Weighted cluster bounds for the t–J–V model on the tetragonal lattice of chains at n = 2/3

Spin-½ electrons move on an infinite three-dimensional lattice, and the operators c are projected so that no site is doubly occupied. The bond vectors, in the lattice basis, are of two types:
  α (chains): (1,0,0), with t = 1, V = 1, J = 0.4
  β (between chains): (0,1,0), (0,0,1), with t = 0.7, V = 0.7, J = 0.2
Each site has six bonds.

  H = Σ_bonds [−t T_ij + V n_i n_j + J(S_i·S_j − (1/4) n_i n_j)],

with T_ij = Σ_σ (c†_iσ c_jσ + h.c.), n_i = n_i↑ + n_i↓ and S_i the spin at i. There are n = 2/3 electrons per site, and e is the ground-state energy per site. How well do clusters of 2 to 10 sites bound e from below?

Bounds are rounded outwards (lower ones down, upper ones up). Unless stated otherwise, gaps and percentages come from the printed numbers.

Single bonds. Sharing each site's terms equally among its bonds writes H − μ Σ n_i, with μ = 7.2, as a sum of two-site operators h.
  α, 1 per cell: h = −T_12 + 0.4 S_1·S_2 + 0.9 n_1 n_2 − 1.2(n_1 + n_2). With N = 0 to 2 electrons the lowest levels are 0, −2.2 and −1.8.
  β, 2 per cell: h = −0.7 T_12 + 0.2 S_1·S_2 + 0.65 n_1 n_2 − 1.2(n_1 + n_2). The levels are 0, −1.9 and −1.9.
A cell has ⟨Σ n_i⟩ = 2/3, so e ≥ −2.2 + 2 × (−1.9) + 7.2 × 2/3 = −1.2000.

Upper bounds come from trial states. Uncorrelated sites, filled at random, have energy 44/45. A Fermi sea with one fixed spin direction on each site (a net spin of 0.33 per site) gives e ≤ 0.2674. Separate rods holding 2/3 of the bonds, in matrix-product states of bond dimension 120, give e ≤ 0.2065. A gap is the distance from a lower bound to 0.2065, relative to the energy 44/45 − 0.2065 ≈ 0.7713 gained over the uncorrelated sites.

Anderson's clusters. Averaging a ground state over the lattice's symmetries keeps its energy and gives equivalent terms equal means. So if a cluster operator h has the same total coefficient, for each type of term, as one cell of H − μ Σ n_i, then e − (2/3)μ = ⟨h⟩, which is at least the lowest level λ of h over all sectors of particle number and Sᶻ. Each bound has its own best μ, and a cluster's means refer to a mixture of the lowest states of h with the right density. The table gives the lower bound on e when each total is shared equally, and when the shares are optimized. Sites are named by position, so 100 is the site at (1,0,0).
row | sites | shape | bonds | largest sector | equal weights | optimized | gap | seconds
(a) | 000 001 100 | path | 1α 1β | 6 | −1.3980 | −1.0667 | 165% | <0.1
(b) | 000 001 100 101 | 4-ring | 2α 2β | 12 | −0.5551 | −0.5551 | 99% | <0.1
(c) | 010 100 110 210 | star | 2α 1β | 12 | −1.3101 | −0.7772 | 128% | <0.1
(d) | 000 001 100 101 200 | 4-ring, one dangling site | 3α 2β | 30 | −0.8855 | −0.5459 | 98% | 0.1
(e) | 011 101 110 111 211 | star | 2α 2β | 30 | −0.8982 | −0.4876 | 90% | <0.1
(f) | 000 001 100 101 200 201 | two 4-rings | 4α 3β | 90 | −0.5720 | −0.5293 | 95% | <0.1
(g) | 011 101 110 111 112 211 | star | 2α 3β | 90 | −0.7554 | −0.3209 | 68% | <0.1
(h) | 000 001 010 011 100 101 110 | three 4-rings | 3α 6β | 210 | −0.4911 | −0.3946 | 78% | 0.3
(i) | 011 101 110 111 112 121 211 | star | 2α 4β | 210 | −0.6887 | −0.2349 | 57% | 0.2
(j) | 000 001 010 011 100 101 110 111 | six 4-rings | 4α 8β | 560 | −0.3113 | −0.3113 | 67% | 0.1
(k) | 011 012 101 110 111 112 121 211 | 4-ring, four dangling sites | 3α 5β | 560 | −0.7982 | −0.2229 | 56% | 1
(l) | 000 001 010 011 100 101 110 111 200 | six 4-rings, one dangling site | 5α 8β | 1680 | −0.4071 | −0.2895 | 64% | 2
(m) | 010 011 012 101 110 111 112 121 211 | two 4-rings, three dangling sites | 4α 6β | 1680 | −0.8141 | −0.2150 | 55% | 2
(n) | 000 001 010 011 100 101 110 111 200 201 | seven 4-rings | 6α 9β | 4200 | −0.3348 | −0.2560 | 60% | 8
(o) | 010 011 012 021 101 110 111 112 121 211 | three 4-rings, two dangling sites | 5α 7β | 4200 | −0.6447 | −0.2084 | 54% | 10
With equal weights (d), (e), (f), (g), (i), (k), (l), (m), (n) and (o) each lose to some smaller cluster. Optimized, (i) with 7 sites beats every equal-weight row. At equal size, optimized (e) beats (d), (g) beats (f), (i) beats (h), (k) beats (j), (m) beats (l) and (o) beats (n) despite having fewer bonds.

Number the sites as listed, from 1. Row (a) has bonds α 13, β 12. Its optimized weights, at μ = 3.91, round to
  h = −T_13 − 1.4 T_12 + 0.4 S_1·S_3 + 0.4 S_1·S_2 + 0.9 n_1 n_3 + 1.3 n_1 n_2 − 2.63 n_1 − 1.04 n_2 − 0.24 n_3.
With 0, 1, 2, … electrons the lowest levels are about 0.00, −3.668, −3.673, −2.11. The proved minimum gives e ≥ −3.6734 + 3.91 × 2/3 ≥ −1.0668. Keeping more decimals of the minimum gives −1.0667.

Row (e) has bonds α 14 45, β 24 34. Its optimized weights, at μ = 4.71, round to
  h = −(T_14 + T_45)/2 − 1.4(T_24 + T_34)/2 + 0.4(S_1·S_4 + S_4·S_5)/2 + 0.4(S_2·S_4 + S_3·S_4)/2 + 0.9(n_1 n_4 + n_4 n_5)/2 + 1.3(n_2 n_4 + n_3 n_4)/2 − 0.75(n_1 + n_5)/2 − 1.3(n_2 + n_3)/2 − 2.66 n_4.
The levels are about 0.00, −3.22, −3.631, −3.614, −3.626, −2.81. The proved minimum gives e ≥ −3.6309 + 4.71 × 2/3 = −0.4909. A separate certificate, not shown, has less rounded coefficients, and its own minimum over all particle numbers gives −0.4876.

Row (g) has bonds α 14 46, β 24 34 45. Its optimized weights, at μ = 4.52, round to
  h = −(T_14 + T_46)/2 − 1.4(T_24 + T_34 + T_45)/3 + 0.4(S_1·S_4 + S_4·S_6)/2 + 0.4(S_2·S_4 + S_3·S_4 + S_4·S_5)/3 + 0.9(n_1 n_4 + n_4 n_6)/2 + 1.3(n_2 n_4 + n_3 n_4 + n_4 n_5)/3 − 0.8(n_1 + n_6)/2 − 1.19(n_2 + n_3 + n_5)/3 − 2.53 n_4.
The levels are about 0.00, −2.98, −3.335, −3.326, −3.334, −3.334, −2.60. The proved minimum gives e ≥ −3.3353 + 4.52 × 2/3 ≥ −0.3220. A separate certificate with less rounded coefficients gives −0.3209.

Row (m) has bonds α 15 26 37 69, β 12 23 46 56 67 68. In its certificate, at μ = 4.37, h is the sum over rows of the coefficient times the average of the operators.
operators | equal share | mean at equal shares (uncertified) | optimized coefficient, rounded
T_ij on α bonds, total −1:
  T_15, T_37 | 1/2 | 0.76 | −0.06
  T_26 | 1/4 | 0.35 | −0.46
  T_69 | 1/4 | 0.37 | −0.48
T_ij on β bonds, total −1.4:
  T_12, T_23 | 1/3 | 0.56 | −0.05
  T_46, T_68 | 1/3 | 0.33 | −0.69
  T_56, T_67 | 1/3 | 0.29 | −0.66
S_i·S_j on α bonds, total 0.4:
  S_1·S_5, S_3·S_7 | 1/2 | −0.10 | 0
  S_2·S_6 | 1/4 | −0.02 | 0.23
  S_6·S_9 | 1/4 | −0.04 | 0.17
n_i n_j on α bonds, total 0.9:
  n_1 n_5, n_3 n_7 | 1/2 | 0.16 | −0.07
  n_2 n_6 | 1/4 | 0.10 | 0.58
  n_6 n_9 | 1/4 | 0.17 | 0.39
S_i·S_j on β bonds, total 0.4:
  S_1·S_2, S_2·S_3 | 1/3 | −0.09 | 0.02
  S_4·S_6, S_6·S_8 | 1/3 | −0.01 | 0.16
  S_5·S_6, S_6·S_7 | 1/3 | −0.01 | 0.22
n_i n_j on β bonds, total 1.3:
  n_1 n_2, n_2 n_3 | 1/3 | 0.19 | 0.04
  n_4 n_6, n_6 n_8 | 1/3 | 0.17 | 0.51
  n_5 n_6, n_6 n_7 | 1/3 | 0.12 | 0.75
n_i, total −4.37:
  n_1, n_3 | 2/9 | 0.44 | −0.01
  n_2 | 1/9 | 0.64 | −0.55
  n_4, n_8 | 2/9 | 0.96 | −0.45
  n_5, n_7 | 2/9 | 0.70 | −0.59
  n_6 | 1/9 | 0.21 | −2.39
  n_9 | 1/9 | 0.95 | −0.38
The levels are about 0.00, −2.76, −3.087, −3.109, −3.127, −3.128, −3.128, −3.129, −3.127, −2.45. The proved minimum gives e ≥ −3.1294 + 4.37 × 2/3 ≥ −0.2161. A separate certificate with less rounded coefficients gives −0.2150. Equal weights let ⟨n_4⟩ exceed ⟨n_6⟩ by 0.75, and the optimum brings both to about 0.67.

Reweighting (m) gains 0.5991, or 59% of its gap at equal weights. By the unrounded bounds of separate runs, reweighting only n_i gives 76% of that gain, only T_ij gives 36%, only S_i·S_j gives 7% and only n_i n_j gives 6%. Reweighting all but n_i gives 47%, all but T_ij gives 91%, all but S_i·S_j gives 95% and all but n_i n_j gives 97%.

The gap 0.4215 of (m) splits among the terms of H by the difference of their uncertified means:
term | coefficient per site | mean in the bound | in the best trial state | part of the gap
T_ij on α bonds | −1 | 0.4903 | 0.4465 | 0.0438
T_ij on β bonds | −1.4 | 0.3673 | 0.1386 | 0.3202
S_i·S_j on α bonds | 0.4 | −0.1204 | −0.1052 | 0.0061
n_i n_j on α bonds | 0.9 | 0.3806 | 0.3840 | 0.0031
S_i·S_j on β bonds | 0.4 | −0.0608 | −0.0373 | 0.0094
n_i n_j on β bonds | 1.3 | 0.3996 | 0.4295 | 0.0389

Result: −0.2084 ≤ e ≤ 0.2065, a gap of 54%. The lower bound comes from row (o), by a separate certificate that is not shown. The best mean-field energy found, 0.2674, is too high by 0.0609 to 0.4758.